Weighted clusters for the spin-1/2 XXZ model in a field on the simple cubic lattice, Δ = 0.5, h = 1.5

Spins 1/2 sit on the infinite simple cubic lattice. Its 3D cell has one site (A), and A(1,0,0) is A shifted by (1,0,0) cells. Each cell's three bonds are equivalent, with J = 1: A–A(1,0,0), A–A(0,1,0), A–A(0,0,1).
H = Σ J (SˣᵢSˣⱼ + SʸᵢSʸⱼ + Δ SᶻᵢSᶻⱼ) − h Σ Sᶻᵢ counts each bond once, with Δ = 0.5, h = 1.5 and ħ = 1. Bound the ground-state energy per site, e.

Bounds are rounded outwards (lower ones down, upper ones up), and a tiny safety margin can shift even round values. Unless stated otherwise, gaps and percentages come from the printed numbers.

Let t be the mean of ⟨SˣSˣ + SʸSʸ⟩ over the bonds, z that of ⟨SᶻSᶻ⟩ over the bonds and m that of ⟨Sᶻ⟩ over the sites. Then e = 3t + 1.5 z − 1.5 m. Let each bond take the field 0.25 |J| from each end. One bond splits by its total Sᶻ, with levels −0.625, 0.375, −0.125, 0.375. Term by term, e ≥ −3 × 0.625 = −1.8750.

Any state bounds e from above. These repeat a unit along the given cell vectors, perhaps with commuting or disjoint gates on top, so that interval arithmetic can evaluate them on the infinite lattice.
optimized unit | repeated by | e ≤
two unentangled spins | (1,1,0) (1,0,1) (0,1,1) | −0.875 + 10⁻⁶
two spins with 6 commuting gates exp(−iθSᶻSᶻ), one a bond, in local axes | (1,1,0) (1,0,1) (0,1,1) | −0.9373
one 16-site cluster | (2,−2,0) (1,1,2) (1,1,−2) | −0.9143
one 16-site cluster joined by four 4-site gates | (2,−2,0) (1,1,2) (1,1,−2) | −0.9311

For Anderson's cluster bound, spread one cell's total couplings, 3 for t, 1.5 for z and −1.5 for m, over the matching terms in a cluster, to make an operator W. Averaged over its symmetry copies, ⟨W⟩ = e in the ground state, so e ≥ λ for its lowest eigenvalue λ. The weights can be tuned, and other terms added with weights that cancel over equivalent places, since neither changes that average. These are six of 35 clusters tried with tuned weights, each the best trade-off of bound and simplicity in its size range, except III, picked as a weaker contrast:
I, A with four of its six neighbours: A, A(0,1,0), A(0,−1,0), A(0,0,1), A(0,0,−1)
II, A with its six neighbours: A, A(1,0,0), A(−1,0,0), A(0,1,0), A(0,−1,0), A(0,0,1), A(0,0,−1)
III, a hexagon with two of its 20 neighbours: A, A(1,0,0), A(1,1,0), A(1,1,1), A(0,1,1), A(0,0,1), A(0,1,0), A(1,0,1)
IV, A with its six neighbours and two further sites: A, A(−1,0,0), A(1,0,0), A(−2,0,0), A(2,0,0), A(0,1,0), A(0,−1,0), A(0,0,1), A(0,0,−1)
V, a bond with its ten neighbours: A, A(1,0,0), A(−1,0,0), A(2,0,0), A(0,1,0), A(0,−1,0), A(0,0,1), A(0,0,−1), A(1,1,0), A(1,−1,0), A(1,0,1), A(1,0,−1)
VI, a bond with its ten neighbours and two further sites: A, A(1,0,0), A(−1,0,0), A(2,0,0), A(−2,0,0), A(3,0,0), A(0,1,0), A(0,−1,0), A(0,0,1), A(0,0,−1), A(1,1,0), A(1,−1,0), A(1,0,1), A(1,0,−1)

The table has certified lower bounds on e, with the number of free weights in brackets. The gap is from a row's best bound to the best trial state's energy, relative to that energy's magnitude, 0.9373.
cluster | sites | bonds | equal weights | tuned weights | added pair terms | added three-site terms | gap | seconds
I | 5 | 4 | −1.3448 | −1.1251 (1) | none free | none free | 20% | 0.2
II | 7 | 6 | −1.2858 | −1.0363 (1) | none free | none free | 11% | 0.8
III | 8 | 12 | −1.1008 | none free | none free | none free | 17% | 0.3
IV | 9 | 8 | −1.2348 | −1.0302 (7) | −1.0190 (13) | −1.0188 (35) | 8.7% | 3
V | 12 | 15 | −1.1176 | −0.9944 (8) | −0.9902 (16) | −0.9893 (67) | 5.5% | 20
VI | 14 | 17 | −1.1041 | −0.9933 (11) | −0.9862 (25) | not run | 5.2% | 16
On VI, tuned weights close 66% of the gap from −1.1041 and added pair terms 4.3%. The 7 sites of II beat the 8 of III by 0.0645.

Number the sites of V from 1 to 12. Each row's terms share its weight evenly.
for | terms | equal weight | mean in a ground state of that W | tuned weight
t | 1–2 | 0.2 | −0.237 | 1.436
t | 1–3, 2–4 | 0.4 | −0.193 | 0.293
t | 1–5, 1–6, 1–7, 1–8, 2–9, 2–10, 2–11, 2–12 | 1.6 | −0.257 | 1.491
t | 5–9, 6–10, 7–11, 8–12 | 0.8 | −0.311 | −0.22
z | 1–2 | 0.1 | −0.037 | −0.897
z | 1–3, 2–4 | 0.2 | −0.036 | 0.487
z | 1–5, 1–6, 1–7, 1–8, 2–9, 2–10, 2–11, 2–12 | 0.8 | −0.056 | 1.581
z | 5–9, 6–10, 7–11, 8–12 | 0.4 | −0.072 | 0.329
m | 1, 2 | −0.25 | −0.015 | −0.888
m | 3, 4 | −0.25 | 0.401 | −0.116
m | 5, 6, 7, 8, 9, 10, 11, 12 | −1 | 0.154 | −0.496
Equal weights let m be −0.015 on site 1 but 0.401 on the equivalent site 3. Tuning gives these two terms the weights −0.44 and −0.058, and both means become 0.144 in a mixture of the tuned W's lowest states. For total Sᶻ = 0, 1, 2, 3, 4, W's lowest levels are −0.9941, −0.9943, −0.9944, −0.9825, −0.9475, and no other sector goes below the least of them. With these rounded weights, interval Cholesky factorization proves W ≥ −0.9944, so e ≥ −0.9944.

That optimum still tells apart operators that the lattice makes equivalent. Added terms equalize the sets (a), (b) and (c) in turn, each the best of up to four tried, using five of the eight further free weights.
set | added terms | mean just before its turn | weight
(a) | SˣSˣ + SʸSʸ on 1–9, 1–10, 1–11, 1–12, 2–5, 2–6, 2–7, 2–8 | 0.224 | −1.46
(a) | SˣSˣ + SʸSʸ on 3–5, 3–6, 3–7, 3–8, 4–9, 4–10, 4–11, 4–12 | 0.235 | 0.67
(a) | SˣSˣ + SʸSʸ on 5–7, 5–8, 6–7, 6–8, 9–11, 9–12, 10–11, 10–12 | 0.234 | 0.79
(b) | SˣSˣ + SʸSʸ on 1–4, 2–3 | 0.228 | −0.3
(b) | SˣSˣ + SʸSʸ on 5–6, 7–8, 9–10, 11–12 | 0.238 | 0.3
(c) | Sᶻ₁Sᶻ₉, Sᶻ₁Sᶻ₁₀, Sᶻ₁Sᶻ₁₁, Sᶻ₁Sᶻ₁₂, Sᶻ₂Sᶻ₅, Sᶻ₂Sᶻ₆, Sᶻ₂Sᶻ₇, Sᶻ₂Sᶻ₈ | 0.018 | −0.36
(c) | Sᶻ₃Sᶻ₅, Sᶻ₃Sᶻ₆, Sᶻ₃Sᶻ₇, Sᶻ₃Sᶻ₈, Sᶻ₄Sᶻ₉, Sᶻ₄Sᶻ₁₀, Sᶻ₄Sᶻ₁₁, Sᶻ₄Sᶻ₁₂ | 0.019 | 0.16
(c) | Sᶻ₆Sᶻ₇, Sᶻ₆Sᶻ₈, Sᶻ₅Sᶻ₇, Sᶻ₅Sᶻ₈, Sᶻ₁₀Sᶻ₁₁, Sᶻ₁₀Sᶻ₁₂, Sᶻ₉Sᶻ₁₁, Sᶻ₉Sᶻ₁₂ | 0.019 | 0.2
The eleven earlier weights are now −0.1, 0.57, 2.6, −0.07, 0.98, 0.18, 0.25, 0.09, −1.18, −0.08, −0.24. With this rounding, W ≥ −0.9907, so e ≥ −0.9907, a gain of 0.0037. With unrounded weights, the three steps bring 66%, 26% and 8% of the gain. The table's −0.9902 comes from a separate certificate, with all 16 free weights tuned to seven decimals.

The best lower bound is the table's entry for VI with added pair terms, whose certificate isn't printed. So −0.9862 ≤ e ≤ −0.9373, which is 0.0623 to 0.1112 below the unentangled state's −0.875. Diagonalizing 16 sites with periods (2,−2,0) (1,1,2) (1,1,−2) gives an uncertified −0.9769.
uncertified mean | optimum of cluster VI | best trial state | difference × coefficient in e
t | −0.2499 | −0.2370 | 0.0387
z | −0.0155 | −0.0052 | 0.0155
m | 0.1422 | 0.1456 | −0.0051
The last column adds up to 0.0491, which differs from cluster VI's gap of 0.0489 owing to rounding.

Retuning cluster V, without added terms, at other values of h gives these bounds, beside its uncertified means:
h | e ≥ | t | z | m
0 | −0.8916 | −0.27 | −0.05 | 0.00
0.5 | −0.9012 | −0.27 | −0.04 | 0.05
1 | −0.9367 | −0.27 | −0.04 | 0.09
2 | −1.0772 | −0.23 | 0.003 | 0.19
2.5 | −1.1859 | −0.21 | 0.03 | 0.24
3.5 | −1.4795 | −0.15 | 0.10 | 0.34
Used as a trial state at another h, the original ground state has energy e + (−m)(h − 1.5), which can't be below that row's bound. Since e ≤ −0.9373, h = 2.5 gives m ≤ (−1.1859 + 0.9373)/(−1) ≤ 0.249 and h = 0.5 gives m ≥ (−0.9012 + 0.9373)/1 ≥ 0.036.